Temple and Lehmann bounds for a potential that changes its power in the p wave

In the continuum in three dimensions, H = −∇² + V(r) (ħ = 1, mass ½), with V(r) = 0.5r⁴/(1 + r²). Bound the lowest level E with ℓ = 1, using N-term polynomials in r times r² e^(−1.5r) or in r² times r² e^(−0.35r²) as reduced radial functions. Errors are relative to the kinetic energy.

Bounds are rounded outwards (lower ones down, upper ones up), and Temple's parameter ρ is rounded down. Errors and the gap come from the printed numbers.

Temple's bound, E ≥ ⟨H⟩ − σ²/(ρ − ⟨H⟩) with σ² = ⟨H²⟩ − ⟨H⟩², follows from (H − E)(H − ρ) ≥ 0. It needs a ρ above ⟨H⟩ and no higher than the rest of this sector's spectrum. Interval arithmetic shows V ≥ −0.3775 + 0.491401r². That harmonic potential, a constant plus b²r² with b = 0.701, adds b(4n + 5) to that constant for n nodes. It therefore has its second level at −0.3775 + 0.701·9 ≈ 5.932, so take ρ = 5.9. For reference, node counting gives 3.17267541 < E < 3.17267542, with a kinetic energy near 1.72. The tables give the N-term Ritz upper bound, that state's variance and Temple bound, and Lehmann's lower bound. Brackets give errors from the middle of the node count's interval.

For u = r² e^(−1.5r), Hu/u = 6/r − 2.25 + 0.5r⁴/(1 + r²). ⟨1/r⟩ = 3/4 = 0.75 and ⟨r⁴/(1 + r²)⟩ ≈ 2.664405, so ⟨H⟩ ≈ 3.58220. The square is 36/r² − 27/r + 5.0625 + 6r³/(1 + r²) − 2.25r⁴/(1 + r²) + 0.25r⁸/(1 + r²)², so ⟨H²⟩ ≈ 27.00000 − 20.25000 + 5.06250 + 7.43729 − 5.99491 + 3.97346 ≈ 17.22834 and σ² ≈ 4.3962. Temple subtracts 4.3962/2.3178 ≈ 1.897.
With u normalized and ru added, the matrices of 1, H and H² are S ≈ [[1, 1.66667], [1.66667, 3.33333]], H ≈ [[3.5822, 5.51911], [5.51911, 12.5382]] and G ≈ [[17.2283, 19.2573], [19.2573, 57.249]]. From the unrounded entries, Ritz's equation is λ² − 10.9472λ + 26.0165 ≈ 0. Lehmann's bound, the best Temple bound in the span, is the root below ρ of det(G − ρH − λ(H − ρS)), here λ² − 23.0563λ + 53.4400 ≈ 0.
N | Ritz | its σ² | its Temple bound | Lehmann
1 | 3.59 (24%) | 4.40 | 1.68 (87%) | 1.68 (87%)
2 | 3.49 (18%) | 2.54 | 2.43 (43%) | 2.61 (33%)
3 | 3.217 (2.6%) | 0.640 | 2.97 (12%) | 3.07 (6.0%)
4 | 3.208 (2.1%) | 0.766 | 2.92 (15%) | 3.074 (5.7%)
6 | 3.1754 (0.16%) | 0.0807 | 3.145 (1.6%) | 3.161 (0.68%)
8 | 3.1740 (0.077%) | 0.0445 | 3.157 (0.91%) | 3.1671 (0.32%)
At N = 8 (1.8 s), the Ritz state's innermost 1% of probability carries 38% of σ², and its outermost 1% carries 48%.

For u = r² e^(−0.35r²), Hu/u = 3.5 − 0.49r² + 0.5r⁴/(1 + r²). ⟨r²⟩ = 25/7 ≈ 3.57142857 and ⟨r⁴/(1 + r²)⟩ ≈ 2.84661772, so ⟨H⟩ ≈ 3.1733089. The square is 12.25 − 3.43r² + 0.2401r⁴ + 3.5r⁴/(1 + r²) − 0.49r⁶/(1 + r²) + 0.25r⁸/(1 + r²)², so ⟨H²⟩ ≈ 12.250000 − 12.250000 + 4.287500 + 9.963162 − 7.355157 + 3.177028 ≈ 10.072533 and σ² ≈ 0.002644. Temple subtracts 0.002644/2.727 ≈ 0.0009696.
Adding r²u gives S ≈ [[1, 3.57143], [3.57143, 17.8571]], H ≈ [[3.17331, 11.2553], [11.2553, 70.4284]] and G ≈ [[10.0725, 35.2555], [35.2555, 305.812]]. From the unrounded entries, Ritz's equation is λ² − 9.1531819λ + 18.974792 ≈ 0. Lehmann's is λ² − 9.1878687λ + 19.083397 ≈ 0.
N | Ritz | its σ² | its Temple bound | Lehmann
1 | 3.173309 (0.037%) | 0.002644 | 3.17233 (0.020%) | 3.17233 (0.020%)
2 | 3.172885 (0.012%) | 0.00141 | 3.17236 (0.018%) | 3.17237 (0.018%)
3 | 3.172727 (0.0030%) | 0.000514 | 3.17253 (0.0085%) | 3.17254 (0.0079%)
4 | 3.172692 (0.00096%) | 0.000216 | 3.172612 (0.0037%) | 3.172613 (0.0036%)
6 | 3.1726780 (0.00015%) | 0.0000494 | 3.172659 (0.00095%) | 3.172659 (0.00095%)
8 | 3.17267597 (0.000032%) | 0.00001413 | 3.1726707 (0.00027%) | 3.1726707 (0.00027%)
At N = 8 (1.6 s), the Ritz state's innermost 1% of probability carries 38% of σ², and its outermost 1% carries 17%. The node count's ρ = 5.97 would take Lehmann's bound to 3.1726709 (0.00026%).

With ρ = 5.9, the tables give at best 3.1726707 ≤ E ≤ 3.17267597, a gap of 0.00031%.